A moment bootstrap for the spinless model with two repulsions on the chain at n = 3/8

Spinless fermions move on an infinite one-dimensional lattice. The bonds are of two types:
  α: j–(j+1), with t = 1, V = 2
  β (farther pairs): j–(j+2), with t = 0, V = 0.5
Each site has four bonds.

  H = Σ_bonds [−t T_ij + V n_i n_j],

with T_ij = c†_i c_j + h.c. and n_i = c†_i c_i. There are n = 3/8 fermions per site, and e is the ground-state energy per site. Which families of operators raise the lower bound on e most?

Bounds on e are rounded outwards (lower ones down, upper ones up), and a tiny safety margin can shift even round values. Gaps and percentages come from the rounded bounds.

For any operators O_a, the matrix ⟨O_a† O_b⟩ is positive semidefinite. The expectation values (moments) of a ground state averaged over the symmetries of H obey this. So the least energy of all symmetric moments that do, and that have the given density, is a lower bound, which a sum of squares certifies. The equation of motion
  [c_2, H] = −[c_1 + c_3] + 0.5 [n_0 + n_4] c_2 + 2 [n_1 + n_3] c_2
suggests which O to try.

Positive density matrices on single bonds, kept throughout, give e ≥ −0.75001. At that optimum the amplitudes g = ⟨c†_i c_j⟩ around a site have Σg² = 2 × 0.375² + 2 × 0.000² ≈ 0.281, above Pauli's limit ⟨n⟩(1 − ⟨n⟩) = 0.375 × 0.625 ≈ 0.234. Operators are taken from windows: those of radius 0 to 7, counted in bonds, around the site 0 hold 1, 5, 9, 13, 17, 21, 25 and 29 sites. Taking as O every c_i and c†_i in the largest window gives −0.58928. With windows of radius 0, 1, 2, 3, 5 and 7 this bound is −0.75001, −0.62281, −0.59796, −0.59358, −0.59028 and −0.58928.

Upper bounds come from trial states. Uncorrelated sites, filled at random, have energy 45/128. A Hartree–Fock state with about equal densities on all sites gives e ≤ −0.41589. Matrix-product states of bond dimension 16 and 40 give e ≤ −0.43852 and −0.43860. A gap is the distance from a lower bound to −0.43860, relative to the energy 45/128 + 0.43860 ≈ 0.79016 gained over the uncorrelated sites.

Each round now tries every remaining family and keeps the best. One-site operators fill the window of radius 5, and the others that of radius 4, which has 31 bonds. Here a pair i, j is a bond; a triple i, j, k is any three connected sites; l is two bonds from i; ñ_i = n_i − ½. Adjoints are included. The 6-site ρ is the density matrix of the sites 0 1 2 3 4 5. A ground state also has ⟨[H, O]⟩ = 0, which is tried for number-conserving O of low degree whose equation needs no new moments. Each entry is the rise of the rounded lower bound, in percent of the distance 0.15068 from −0.58928 to the upper bound, and 0 stands for anything under 0.05.
family | new moments at first | round 1 | round 2 | round 3 | round 4
{n_i, c†_i c_j} | 133 | 91.5 | kept | kept | kept
c_i c_j | 44 | 64.6 | 2.3 | 0 | 0
ñ_i c_j | 217 | 88.4 | 2.9 | 0.1 | 0.1
ñ_i ñ_j | 41 | 41.5 | 2.0 | 0.2 | 0.2
c†_i c_j c_k | 1097 | 0 | 3.0 | 0.4 | 0.2
ñ_i ñ_j c_k | 1141 | 74.2 | 2.7 | 0.1 | 0.1
c_i c_j c_k | 169 | 41.5 | 0 | 0 | 0
c†_i c_l | 73 | 0 | 3.0 | 0.4 | kept
c_i c_l | 40 | 0 | 0 | 0 | 0
6-site ρ | 199 | 86.2 | 4.4 | kept | kept
⟨[H, O]⟩ = 0 | 0 | no equations | no equations | 0.1 | 0.1
Once {n_i, c†_i c_j} is in, the gain from c†_i c_j c_k grows from 0% to 3.0%. Once {n_i, c†_i c_j} is in, the gain from c†_i c_l grows from 0% to 3.0%. Most of what ñ_i c_j offered in round 1 is also supplied by {n_i, c†_i c_j}. Most of what 6-site ρ offered in round 1 is also supplied by {n_i, c†_i c_j}.

In the ladder each row adds to those above it. The last columns are some uncertified means at one optimum. Sums and limits use their unrounded values.
added | moments | largest matrix | seconds for this solve alone | lower bound | gap | T_ij on α | n_i n_j on α | n_i n_j on β | Σg² | Pauli's limit
bonds only | 5 | 2 | <0.1 | −0.75001 | 39% | 0.750 | 0.000 | 0.000 | 0.281 | 0.234
c_i | 31 | 29 | <0.1 | −0.58928 | 19% | 0.589 | 0.000 | 0.000 | 0.199 | 0.234
{n_i, c†_i c_j} | 164 | 84 | 0.1 | −0.45139 | 1.6% | 0.568 | 0.019 | 0.157 | 0.182 | 0.234
6-site ρ | 337 | 84 | 0.3 | −0.44480 | 0.78% | 0.572 | 0.029 | 0.138 | 0.186 | 0.234
c†_i c_l | 510 | 138 | 1 | −0.44419 | 0.71% | 0.572 | 0.029 | 0.138 | 0.186 | 0.234
c†_i c_j c_k | 1502 | 197 | 11 | −0.44390 | 0.67% | 0.571 | 0.029 | 0.138 | 0.185 | 0.234

From the bound −0.44390 after round 4, leaving out {n_i, c†_i c_j} costs 0.00278; 6-site ρ costs 0.00224; c†_i c_l costs 0.00031; c†_i c_j c_k costs 0.00029; c_i costs 0.00029.

The gap 0.00530 of the best bound splits among the terms of H by the difference of their uncertified means:
term | coefficient per site | mean in the bound | in the best trial state | part of the gap
T_ij on α bonds | −1 | 0.57142 | 0.57017 | 0.0013
n_i n_j on α bonds | 2 | 0.02930 | 0.03151 | 0.0044
n_i n_j on β bonds | 0.5 | 0.13787 | 0.13708 | −0.0004

Result: −0.44390 ≤ e ≤ −0.43860, a gap of 0.67%. The best mean-field energy found, −0.41589, is too high by 0.02271 to 0.02801.